The saturation field of the Hubbard model on the Lieb ladder

Spin-½ electrons move on an infinite one-dimensional lattice with sites A, B, C, D and E in each cell. Each cell's bonds, with the far end's cell offset in brackets, are of two types:
  α: A–C, B–D, C–A(1), D–B(1)
  β: A–E, B–E
Coordination numbers are 3 for A and B, and 2 for C, D and E.

  H = −Σ_bonds t T_ij + Σ_sites U d_i,

with T_ij = Σ_σ (c†_iσ c_jσ + h.c.), n_i = n_i↑ + n_i↓ and d_i = n_i↑ n_i↓. Here t = 1 and U = 8. There is n = 1 electron per site. A field adds −ω times the total Sᶻ. What is the least ω = ω_c at which the state with all spins up is a ground state?

Bounds are rounded outwards (lower ones down, upper ones up), and Lanczos's values of Δ up. Percentages come from the printed bounds.

A lower bound on ω_c. The polarized state cannot hop, and is an eigenstate of H with energy 0 per site. If one flipped spin changes H by Δ, a dilute gas of them wins for ω < −Δ. Apply 3 S⁻_A + 3 S⁻_B − 2 S⁻_C − 2 S⁻_D − 2 S⁻_E, summed over the cells R with phase exp(ikR) at k = 0. Lanczos's recursion from this state has the diagonal elements 0, 8, 8, 8, 8 and squared couplings 10, 6, 16/3, 28/3. Two vectors give Δ = 4 − √(16 + 10) ≤ −1.0990, and further ones −1.1737, −1.1790 and −1.1797.
A larger basis has every configuration, up to translation, that H reaches in a few steps from a flip within one site. With 137 of them, the lowest Δ is about −1.180 at k = 0, −1.168 at π/6, −1.134 at π/3, −1.083 at π/2, −1.025 at 2π/3, −0.976 at 5π/6 and −0.956 at π. At k = 0 the proved bounds are:
steps | configurations | ω_c is at least
1 | 17 | 1.0990
2 | 35 | 1.1737
3 | 59 | 1.1791
4 | 87 | 1.1797
6 | 137 | 1.1798
Going on to 287 configurations adds nothing at this precision.
The flip can also fall apart. A hole at k = 0 changes H by at most −2.4494, and a distant down electron at k = 0 by at most 5.5506, which together prove nothing.

An upper bound. Spread the terms of one cell of H − ωSᶻ − μ Σ n_i over equivalent places in a cluster operator h, or in several (I, II, …). The whole is then a positive sum of symmetric copies of these, so if all spins up is lowest in each, it is an exact ground state. The table has the least ω for which this was proved, with each type of term's total shared equally and with the shares optimized. In equal sharing, each of several clusters counts once for every symmetric copy that it has per cell. The equivalent sites are A ~ B and C ~ D. Sites are named by position, so B1 is site B of cell 1.
row | sites | bonds | equal weights | optimized | excess over 1.1798 | seconds
(a) | A0 E0; A0 C0 | 1β; 1α | 2.325 | 2.325 | 97% | <0.1
(b) | A0 C0 E0 | 1α 1β | 1.922 | 1.922 | 63% | <0.1
(c) | A0 B0 C0 E0 | 1α 2β | 3.075 | 1.831 | 55% | 0.2
(d) | C0 A1 C1 E1 | 2α 1β | 1.576 | 1.576 | 34% | 0.1
(e) | A0 B0 C0 D0 E0 | 2α 2β | 1.829 | 1.829 | 55% | <0.1
(f) | C0 A1 B1 C1 E1 | 2α 2β | 2.643 | 1.455 | 23% | 0.2
(g) | C0 D0 A1 B1 C1 E1 | 3α 2β | 1.839 | 1.455 | 23% | 0.7
(h) | A0 C0 A1 B1 C1 E1 | 3α 2β | 2.275 | 1.244 | 5.4% | 0.9
(i) | C0 D0 A1 B1 C1 D1 E1 | 4α 2β | 1.447 | 1.447 | 23% | 2
(j) | A0 C0 A1 B1 C1 E1 A2 | 4α 2β | 2.109 | 1.211 | 2.6% | 3

Row (a), with sites numbered from 1 as listed, has bonds β 12 in I and α 12 in II. At ω = 2.33 and μ = 4, take
  h on I = −2 T_12 + 5.333 d_1 + 8 d_2 − 2.667 n_1 − 4 n_2 − 1.553 Sᶻ_1 − 2.33 Sᶻ_2.
  h on II = −4 T_12 + 10.667 d_1 + 16 d_2 − 5.333 n_1 − 8 n_2 − 3.107 Sᶻ_1 − 4.66 Sᶻ_2.
All spins up has −8.6085 and −17.2165. With Sᶻ lower by ½, 1, 3/2, … the lowest levels exceed that by about 2.13, 0.004, 4.19, 3.88 on I; 4.25, 0.009, 8.38, 7.77 on II. So ω_c ≤ 2.33. The table's 2.325 has a separate certificate, not shown, with less rounded coefficients.

Row (b) has bonds α 12, β 13. At ω = 1.93 and μ = 4, take
  h = −4 T_12 − 2 T_13 + 16 d_1 + 16 d_2 + 8 d_3 − 8 n_1 − 8 n_2 − 4 n_3 − 3.86 Sᶻ_1 − 3.86 Sᶻ_2 − 1.93 Sᶻ_3.
All spins up has −24.825. The levels exceed that by about 3.82, 0.02, 4.56, 2.13, 10.63, 9.65. So ω_c ≤ 1.93. The table's 1.922 has a separate certificate.

Row (f) has bonds α 12 24, β 25 35. At ω = 1.46 and μ = 4, take
  h = −4(T_12 + T_24)/2 − 1.435 T_25 − 0.565 T_35 + 16.074 d_2 − 0.074 d_3 + 16(d_1 + d_4)/2 + 8 d_5 − 8.037 n_2 + 0.037 n_3 − 8(n_1 + n_4)/2 − 4 n_5 − 2.697 Sᶻ_2 − 0.223 Sᶻ_3 − 2.92(Sᶻ_1 + Sᶻ_4)/2 − 1.46 Sᶻ_5.
All spins up has −23.65. The levels exceed that by about 0.003, 0.006, 0.04, 0.11, 1.25, 1.34, 2.53, 2.77, 7.05, 7.30. So ω_c ≤ 1.46. The table's 1.455 has a separate certificate.

Row (h) has bonds α 12 23 35, β 36 46. At ω = 1.25 and μ = 4, take
  h = −0.988 T_12 − 2.012 T_23 − T_35 − 1.484 T_36 − 0.516 T_46 + 0.148 d_1 + 15.939 d_3 − 0.087 d_4 + 14.882 d_2 + 1.118 d_5 + 8 d_6 − 0.074 n_1 − 7.97 n_3 + 0.044 n_4 − 7.441 n_2 − 0.559 n_5 − 4 n_6 − 0.426 Sᶻ_1 − 1.859 Sᶻ_3 − 0.215 Sᶻ_4 − 1.887 Sᶻ_2 − 0.613 Sᶻ_5 − 1.25 Sᶻ_6.
All spins up has −23.125. The levels exceed that by about 0.002, 0.005, 0.03, 0.10, 0.27, 0.36, 1.06, 1.25, 2.64, 2.89, 5.95, 6.25. So ω_c ≤ 1.25. The table's 1.244 has a separate certificate.

Row (j) is best, and equal weights reach only 1.447. Result: 1.1798 ≤ ω_c ≤ 1.211. So no larger complex can lie more than 0.0312 per flip below the best of the trial states. The upper bound comes from row (j), by a separate certificate that is not shown.